Bosons with three-body repulsion on the rhombic chain at filling 1

Each site of the infinite rhombic chain (each hub A is linked to the next through two B sites in parallel) holds any number of bosons, n = b†b. An A site (1/3 of all) has 4 neighbours, and a B site has 2 neighbours.
H = −Σ_⟨ij⟩ K_ij + Σ u_i, with K_ij = b_i†b_j + h.c. and u = −2n(n − 1) + (16/3)n(n − 1)(n − 2).
Bound e, the lowest energy per site at mean density ⟨n⟩ = 1.

Bounds and percentage ranges are rounded outwards (lower ends down, upper ends up), and the tail's coefficients down. Gaps and other percentages come from the printed numbers.

Anderson's bound writes H as a sum of overlapping cluster Hamiltonians h, each at least its lowest level. A chemical potential handles the density: replacing u by v = u + 2.5n shifts e by 2.5. Each h conserves N = Σ n, so small N can be diagonalized (levels at or near the minimum are rounded down, to certified floors). For the tail of large N, h is bounded by a sum of one-site floors, since ±K_ij ≤ n_i + n_j.
A bond, from A to B, has h = −K₁₂ + ¼v₁ + ½v₂. On |0, 2⟩, |1, 1⟩, |2, 0⟩ it is [1/2, −√2, 0; −√2, 15/8, −√2; 0, −√2, 1/4]. For N = 0…4 the lowest levels are 0, −0.11, −1.0186, −0.983, −0.376. For whole n the floor is (4/3)n³ − 4.5n² + (67/24)n ≥ 8n − 20.125 on A and (8/3)n³ − 9n² + (79/12)n ≥ 8n − 17.5 on B, so h ≥ 8N − 37.625, which is at least 2.375 from N = 5 on. So e ≥ −2.5 + 4/3 × (−1.0186) ≥ −3.859.

For the star of bonds around an A site, let h be u + 2.97n at the centre, plus the mean of 2u + 5.94n − 4K over its 4 neighbours. For N = 0…7 the lowest levels are 0, 0.094, −0.928, −1.19, −1.4102, −1.409, −1.295, −0.963, and none is below −0.451 from there to N = 10. For whole n the floor is (16/3)n³ − 18n² + 11.636n ≥ 9n − 24.062 on the centre and (8/3)n³ − 9n² + 6.8183n ≥ 9n − 19.031 on each of 4 tips, so h ≥ 9N − 100.186, which is at least −1.186 from N = 11 on. The stars add up to H with u replaced by u + 2.97n, so e ≥ −2.97 + 1/3 × (−1.4102) ≥ −3.441.

Trial states bound e from above. The best Gutzwiller product of one-site states that was found has probabilities P(0), P(1), … ≈ 0.224, 0.392, 0.372, 0.012, <0.001, … with |⟨b⟩| = 0.95 on A, and 0.379, 0.333, 0.285, 0.003, <0.001, … with |⟨b⟩| = 0.85 on B. From its unrounded amplitudes, on-site energy −1.127 and hopping −2.151 give e ≤ −3.278. Products of clusters of 2 and 1 sites, holding 1/4 of the bonds, give −3.295. Matrix-product states of bond dimension 2, 4, 8 and 12 give −3.353, −3.373, −3.378 and −3.378.

In the table, a cluster's bonds first have equal weights within a class, each with its share of its ends. Then each u, n and bond gets its own weight. The chemical potential is optimized for every entry. Sectors up to the listed N (lower for a row's smaller clusters) are certified one by one, on symmetric states, which hold the lowest level by Perron–Frobenius. A double star is a bond and every bond that touches it. 'With all neighbours' adds every adjacent site, and all bonds among them. A ball of radius 2 has the sites within two steps of one, and their bonds. Gaps from the reweighted bounds to −3.378 are relative to T = 2.25, the size of the hopping energy in the matrix-product state.
clusters | sites | N ≤ | states in the largest sector | e ≥ (equal) | e ≥ (reweighted) | gap | seconds
bonds | 2 | 24 | 25 | −3.855 | −3.855 | 21% | 0.09
4-rings | 4 | 10 | 91 | −3.511 | −3.511 | 5.9% | 0.07
stars | 5, 3 | 13 | 194 | −3.507 | −3.441 | 2.8% | 0.2
double stars | 6 | 15 | 3771 | −3.454 | −3.432 | 2.4% | 1
bonds with all neighbours | 6 | 15 | 5016 | −3.443 | −3.431 | 2.4% | 2
4-rings with all neighbours | 8 | 19 | 62701 | −3.411 | −3.407 | 1.3% | 30
balls of radius 2 | 7, 8 | 19 | 62701 | −3.425 | −3.407 | 1.3% | 36

Once averaged over the lattice's symmetries, a state has the same ⟨n⟩, ⟨u⟩ and ⟨K⟩ throughout each class, and reweighting exploits that. The optimum of the equally weighted 4-rings with all neighbours has these uncertified averages:
part | averages | its best share of the class's u or K
α: 2 A sites of degree 4 | ⟨n⟩ = 1.20, ⟨u⟩ = −1.32 | 1.00
β: 2 B sites of degree 2 | ⟨n⟩ = 0.86, ⟨u⟩ = −0.98 | 0.60
γ: 4 B sites of degree 1 | ⟨n⟩ = 0.93, ⟨u⟩ = −1.07 | 0.40
4 bonds α–β | ⟨K⟩ = 1.67 | 0.61
4 bonds α–γ | ⟨K⟩ = 1.77 | 0.39
After reweighting, ⟨u⟩ = −1.33 on A sites, ⟨u⟩ = −1.02 on B sites and ⟨K⟩ = 1.71 on bonds. Leaving the weights of n, of u or of the bonds unoptimized gives −3.409, −3.408 or −3.410. With all weights free, also making equivalent sites agree on every P(n) up to n = 4 adds nothing visible. At the reweighted optimum (−3.407) the 8-site cluster has N = 7 and 8 with weights 0.21 and 0.79. Thus −3.407 ≤ e ≤ −3.378, and the Gutzwiller bound is too high by 4.4% to 5.8% of T.

With the hopping scaled by s, using reweighted bonds with all neighbours:
s | e ≥ | Gutzwiller e ≤ | its largest |⟨b⟩|
1/4 | −2.075 | −2.002 | 0.38
1/2 | −2.379 | −2.295 | 0.86
3/4 | −2.872 | −2.758 | 0.92
5/4 | −4.020 | −3.829 | 0.98
3/2 | −4.628 | −4.400 | 0.99
2 | −5.877 | −5.583 | 1.02
As e is concave in s, the true hopping energy at s = 1 is at least (−5.877 + 3.378)/1 = −2.499 and at most (−3.378 + 2.872)/0.25 = −2.024.